Finite-size gap criteria for the q-deformed AKLT chain at q = 3

On an infinite chain with the spin-1 states |+⟩, |0⟩, |−⟩, Ω has amplitudes ⋯A(s₁)A(s₂)⋯, where
A(+) = [[0,10], [0,0]]
A(0) = [[1,0], [0,−9]]
A(−) = [[0,0], [−3,0]]
In H = Σhᵢ, each h projects 2 adjacent sites on the kernel of their density matrix in Ω. Bound the bulk gap Δ.

All bounds are rounded outwards (lower ones down, upper ones up). The percentage width comes from the printed bounds, as does the percentage after “at least”, which is rounded down.

The entries of A(s₁)A(s₂) give the 2-site states that occur in Ω:
(1,1): −30|+−⟩ + |00⟩
(1,2): −90|+0⟩ + 10|0+⟩
(2,1): 27|0−⟩ − 3|−0⟩
(2,2): 81|00⟩ − 30|−+⟩
They span 4 of 9 dimensions. Products of length 2 span all 2×2 matrices and 3 sites have exactly 4 zero-energy states. So on any longer stretch those differ only by their end indices, and Ω is the infinite chain's only one. The range of h is the orthogonal complement, spanned by these orthogonal vectors (squared norms in brackets):
φ₁ = |++⟩ (1)
φ₂ = |−−⟩ (1)
φ₃ = |+0⟩ + 9|0+⟩ (82)
φ₄ = |+−⟩ + 30|00⟩ + 81|−+⟩ (7462)
φ₅ = |0−⟩ + 9|−0⟩ (82)

H² is H plus anticommutators, and only those of overlapping terms can be negative. Projectors obey {h₁,h₂} ≥ −c(h₁ + h₂), where c² is the largest eigenvalue x < 1 of h₁h₂. Its distinct blocks with such an x above 0, with the inner products of the unnormalized vectors:
φ₁|0⟩, φ₃|+⟩ against |0⟩φ₁, |+⟩φ₃: [[0,1], [9,9]]; (6724x − 81)(x − 1) = 0; x = 81/6724
φ₁|−⟩, φ₃|0⟩, φ₄|+⟩ against |−⟩φ₁, |0⟩φ₃, |+⟩φ₄: [[0,0,1], [0,9,30], [81,270,81]]; x = 81/6724
φ₃|−⟩, φ₄|0⟩, φ₅|+⟩ against |−⟩φ₃, |0⟩φ₄, |+⟩φ₅: [[0,9,1], [81,900,9], [81,81,0]]; x = 81/6724
So c ≤ 9/82: H² ≥ (1 − 2c)H gives Δ ≥ 32/41.

Finite-size criteria. Let εₘ be the least nonzero level of m consecutive terms. Here ε₂ ≥ 73/82, so for weights wⱼ the translates of (Σwⱼhⱼ)² sum to at least ε₂(Σwⱼ)²H/2, by Cauchy–Schwarz. That sum counts the products of terms n apart with weight qₙ = Σwⱼwⱼ₊ₙ. Compared with q₁H², it lacks only products of commuting terms, which are ≥ 0, and h² = h bounds its excess.
Knabe's flat weights: w = (1, 1), q = (2, 1), so H² + H ≥ (2²/2)·73/82H, and Δ ≥ 32/41.

The transfer map E(X) = ΣA(s)XA(s)ᵀ is [[1,100], [9,81]] on X₁₁,X₂₂ and −9 on X₁₂ (likewise transposed). From (x + 9)³(x − 91) = 0 its top eigenvalue is λ = 91, with left eigenvector L = diag(1, 10) and right R = diag(10, 9). The next in modulus is −9, so the correlation length is 0.432.

Upper bound. Superpose, with phases zˣ = e^(ikx), the states in which site x has B in place of A, where B(+) = e₂₂, B(0) = 0, B(−) = 0 in matrix units eᵢⱼ. A term of H feels only the copies with B under it, and each φ with N ≠ 0 contributes:
φ | N = ⟨φ|BA + zAB⟩ | tr(N†LNR)/‖φ‖²
φ₁ | 10ze₁₂ | 900
φ₃ | (−9−81z)e₂₂ | 7290 + (65610/41) cos k
φ₄ | −3e₂₁ | 450/3731
The sum 8190 + (65610/41) cos k, over λ²tr(LR) = 828100, is the energy per site: 0.007958 at k = π. Copies 0,1,2,3 sites apart overlap by 9/910, 0, 0, 0, and the Fourier sum of all overlaps is the squared norm per site, 9/910. So Δ ≤ 0.805. The single mode Σₓe^(ikx)(Oₓ − ⟨O⟩)Ω with O = Sᶻ and k = π gives 0.804. Optimizing B on 1, 2, 3, 4, 5 sites (8, 24, 72, 216, 648 parameters, 3 s) gives Δ ≤ 0.80317, 0.802361, 0.802361, 0.802361, 0.802361 at k = π.

The lower bounds from each length follow. A semidefinite program also finds a γ for which H² − γH splits into positive m-term pieces and positive distant products, so Δ ≥ γ.
m | largest matrix | εₘ ≥ | Knabe | unknowns in the program | γ | seconds
2 | 7 | 73/82 | 32/41 | 5 | 0.780 | 0.05
3 | 19 | 0.8530 | 0.7795 | 59 | 0.80194 | 0.09
4 | 51 | 0.8356 | 0.7808 | 525 | 0.802359 | 0.4
5 | 141 | 0.8260 | 0.7825 | – | not run | 0.07
6 | 393 | 0.8200 | 0.784 | – | not run | 0.5

So 0.802359 ≤ Δ ≤ 0.802361, a width of under 0.001% of the upper bound. The level ε₆ exceeds Δ by at least 2.1%.

Multiplying A(0) by t and rebuilding h gives these brackets, from γ on 4 terms and B on 4 sites:
t | correlation length | Δ
1/3 | 3.30 | 0.0136 to 0.0142
1/2 | 1.49 | 0.138 to 0.139
1 | 0.432 | 0.802 to 0.803
2 | 0.453 | 0.782 to 0.783
3 | 0.455 | 0.780 to 0.781